The occupation of π₄ in pyrazinium from density matrices under an energy cap

Pyrazinium, C₄H₅N₂⁺, is the planar ring NH–CH–CH–N–CH–CH, numbered 1 to 6 in that order. The ring atoms lie on a circle in the yz plane, with z pointing from its centre to N1 and numbers increasing from +z towards +y, and outside bonds are radial. Its bonds, and their symmetric copies, are N1–C2 = 1.34, C2–C3 = 1.40, C3–N4 = 1.33, N–H = 1.01 and C–H = 1.09 Å. Ĥ is the Coulomb Hamiltonian of 6 π electrons (36 more are frozen) in 6 orbitals: π₁² π₂² π₃² of Hartree–Fock (RHF) in cc-pVDZ, and the 3 virtual π combinations closest to the STO-3G space. Its rounded integrals define a finite-basis problem, not the continuum one. Energies are in mEh, with totals counted from E(RHF) = −263.053 Eh. The Fock levels are π₁ −824 (48% on N1), π₂ −671 (42% on N4), π₃ −569 (27% each on C2 and C6), π₄ −73 (29% on N4), π₅ −3 (27% each on C3 and C5) and π₆ 200. Percentages are uncertified weights of orbitals on atoms and, below, of vectors in excitations i → a of the RHF determinant (only the largest are listed).

ψ is the lowest of 95 ¹A₁ states (in C₂v), and A is the occupation of π₄, the number of electrons in that orbital. Operators are projected on these states. Enclose ⟨A⟩ in ψ by semidefinite programs over the 204 elements of the one- and two-electron density matrices, given the electron number N, the spin S and an upper bound U on the energy. Bounds are rounded outwards. Widths are taken from the printed bounds; other table entries, intermediate steps and diagnostics use unrounded values.

The one-electron matrix of A has the rounded eigenvalues 0 (×5), 1. Filling the unrounded ones from either end with 3 pairs gives A₋ = 0 ≤ A ≤ A₊ = 2. Every state has ⟨O†O⟩ ≥ 0 for O ~ aa (D), a†a† (Q) and a†a (G), and ⟨O†O + OO†⟩ ≥ 0 for aaa (T1) and a†aa (T2). For O ~ a†a that keep its spin and spatial symmetry, the eigenstate ψ also obeys 7 Brillouin equations ⟨[Ĥ, O]⟩ = 0 (B) and, being the lowest, stability, ⟨[O†, [Ĥ, O]]⟩ ≥ 0 (St). So ⟨A⟩ lies between the extremes of A over all density matrices that pass these tests and have ⟨Ĥ⟩ ≤ U; no gap is needed. With U = −72.74, from full CI, verified dual solutions give these intervals, whose widths are in units of 0.0844, the distance from RHF's 0 to the uncertified true 0.0844:
conditions | largest block | seconds | energy ≥ | ⟨A⟩ | width
D and occupations ≤ 2 | 13 | 0.051 | −1245 | [A₋, A₊] | 24
DQ | 13 | 0.071 | −337 | [0.00, 1.53] | 18
DQG | 20 | 0.12 | −86 | [0.02, 0.24] | 2.6
DQG + B | 20 | 0.12 | −86 | [0.02, 0.24] | 2.6
DQG + T1 + T2 | 112 | 1.5 | −73.18 | [0.069, 0.105] | 0.43
DQG + T1 + T2 + B | 112 | 1.5 | −73.18 | [0.069, 0.105] | 0.43

B removes under 3% of the DQG width. It cannot raise the energy bound, since the relaxed set is closed under orbital rotations. T1 and T2 take the distance from that bound to U from 13.26 to 0.44, for which a square-root law predicts a width of 0.22×√(0.44/13.26) ≈ 0.040; it is 0.036. Keeping occupations between 0 and 2, DQG + B gives [0.01, 0.32] without D, [0.02, 0.31] without Q and [0.00, 1.53] without G.

On states of this N and S, with the squares O†O sorted by O's spin, the DQG certificates read, with rounded multipliers, A − 0.02 ⪰ 0.00173(U − Ĥ) + squares, whose mean in ψ includes 41% from singlet G, 34% from triplet G and 10% from triplet D; and 0.24 − A ⪰ 0.00671(U − Ĥ) + squares, whose mean in ψ includes 37% from singlet G, 29% from triplet G and 16% from singlet Q. DQG's extreme one-electron density matrices (uncertified) differ most in:
element | of A | at the minimum | in ψ | at the maximum
π₄ | 1 | 0.024 | 0.084 | 0.233
π₂ | 0 | 1.969 | 1.924 | 1.835
π₃ | 0 | 1.935 | 1.916 | 1.842
π₁–π₄ | 0 | 0.010 | 0.028 | 0.068
The minimum has |⟨[Ĥ, O]⟩| = 11 for the rotation of π₁ into π₄, and a violated doublet T2 condition, led by a†(π₆) a(π₆) a(π₃). The maximum has |⟨[Ĥ, O]⟩| = 20 for the rotation of π₁ into π₄, and a violated doublet T2 condition, led by a†(π₅) a(π₅) a(π₃).

Looser caps give these intervals, beside the extremes over genuine states under the same cap:
cap U | all ¹A₁ states (uncertified) | DQG | DQG + B | DQG + B + St
none | – | [A₋, A₊] | [A₋, A₊] | [A₋, 2.00]
0 (RHF) | [0.00, 0.48] | [A₋, 0.59] | [A₋, 0.59] | [A₋, 0.59]
−68.5 (CISD) | [0.04, 0.15] | [0.01, 0.27] | [0.01, 0.26] | [0.01, 0.26]
−72.74 (full CI) | [0.0821, 0.0868] | [0.02, 0.24] | [0.02, 0.24] | [0.02, 0.24]